Stability against breakup of charges (+3, −2, −2, +3, −2) of masses (5, 5, 5, 3, 1) in a plane

Five point charges move in a continuous plane, with H = Σ pᵢ²/2mᵢ + Σᵢ<ⱼ qᵢqⱼ/rᵢⱼ and ħ = 1. Particles 1 to 5 have charges +3, −2, −2, +3, −2 and masses 5, 5, 5, 3, 1. E is the bottom of the spectrum, at zero total momentum, with identical particles symmetric in space. Labels such as 12 name groups of particles. Is there a bound state, and by how much?

All bounds are rounded outwards (lower ones down, upper ones up). Percentages come from the printed numbers and, except the first trial function's, are rounded down.

By the HVZ theorem the continuum starts at the lowest breakup into two fragments. A trial energy proves binding only against lower bounds on those. A fragment with no attraction counts as 0, and a pair with attraction −g/r and ν = 1/mᵢ + 1/mⱼ has −2g²/ν. Triples are bounded below by a verified local energy (Barta) or by their pairs, and quadruples by a splitting into triples. Upper bounds come from Gaussians or from their own breakups. Rounded outwards:
12, 13: g = 6, ν = 0.4, energy −180
15: g = 6, ν = 1.2, energy −60
24, 34: g = 6, ν = 8/15, energy −135
45: g = 6, ν = 4/3, energy −54
123: [−245.93, −244.52], at least 35% below its pair 12
124, 134: [−180.24, −180.00], not shown to be below its pair 12
125, 135: [−189.88, −189.06], at least 5.0% below its pair 12
145: [−60.10, −60.00], not shown to be below its pair 15
234: [−187.25, −186.05], at least 37% below its pair 24
245, 345: [−144.97, −144.25], at least 6.8% below its pair 24
1234: [−392.12, −331.72]
1235: [−250.34, −244.52]
1245, 1345: [−261.91, −234.00]
2345: [−191.70, −186.05]

The breakups, up to symmetry, are:
fragments | their charges | energy
1234 + 5 | +2, −2 | [−392.12, −331.72]
245 + 13 | −1, +1 | [−324.97, −324.25]
125 + 34 | −1, +1 | [−324.88, −324.06]
123 + 45 | −1, +1 | [−299.93, −298.52]
234 + 15 | −1, +1 | [−247.25, −246.05]
1235 + 4 | −3, +3 | [−250.34, −244.52]
1245 + 3 | +2, −2 | [−261.91, −234.00]
2345 + 1 | −3, +3 | [−191.70, −186.05]
124 + 35 | +4, −4 | [−180.24, −180.00]
145 + 23 | +4, −4 | [−60.10, −60.00]
235 + 14 | −6, +6 | 0
The lowest is 1234 + 5. If the lowest breakup has oppositely charged fragments, their 1/r tail binds them. Here every breakup is of that type. So the system is bound whatever a trial function gives.

A first trial function is exp(−Σ aᵢⱼrᵢⱼ²), with a₁₂ = a₁₃ = 200, a₁₅ = 4.1, a₂₄ = a₃₄ = 29, a₄₅ = 16 and the rest zero. Its kinetic energy is Σaν ≈ (2 × 200 × 0.4 + 4.1 × 1.2 + 2 × 29 × 8/15 + 16 × 4/3) ≈ 217. Each ⟨1/r⟩ is √(2π/Ω), where Ω is the pair's resistance in a network of conductances aᵢⱼ: Ω₁₂ = Ω₁₃ = 0.004664, Ω₁₄ = 0.01855, Ω₁₅ = 0.06150, Ω₂₃ = 0.008734, Ω₂₄ = Ω₃₄ = 0.01851, Ω₂₅ = Ω₃₅ = 0.06243, Ω₄₅ = 0.05052. The potential energy is −12 × 36.70 + 9 × 18.40 − 6 × 10.11 + 4 × 26.82 − 12 × 18.42 + 8 × 10.03 − 6 × 11.15 ≈ −436. The total, about −219, is 44% short of −392.12.

Sums of such Gaussians, symmetrized and with every aᵢⱼ locally optimized as a random search adds terms, under a growing cap on their widths, give in ball arithmetic the upper bounds U. Margins are relative, and rounded down.
Gaussians | U | margin below −392.12 | below −331.72 (no proof) | seconds
1 | −260 | −33.7% | −21.7% | 0.02
4 | −323 | −17.7% | −2.63% | 0.09
12 | −352 | −10.3% | 6.11% | 0.5
35 | −361.63 | −7.78% | 9.01% | 1.3
100 | −363.99 | −7.18% | 9.72% | 4.4
300 | −364.44 | −7.06% | 9.86% | 22

The system is bound, as argued above. But U doesn't get below −392.12, so no least binding energy is proved. A separate splitting of H into triples gives E ≥ −477.1, so the binding energy is at most 146.

In the last trial state (⟨1/r⟩ is rounded so as to raise the energy, and ⟨r⟩ is uncertified):
pairs | qᵢqⱼ | ⟨1/r⟩ | ⟨r⟩ | ⟨r⟩ of the pair alone
12, 13 | −6 | 44.443 | 0.0494 | 0.0333
14 | +9 | 19.042 | 0.0778 | –
15 | −6 | 13.870 | 0.137 | 0.100
23 | +4 | 24.466 | 0.0659 | –
24, 34 | −6 | 32.758 | 0.0623 | 0.0444
25, 35 | +4 | 12.200 | 0.141 | –
45 | −6 | 14.346 | 0.136 | 0.111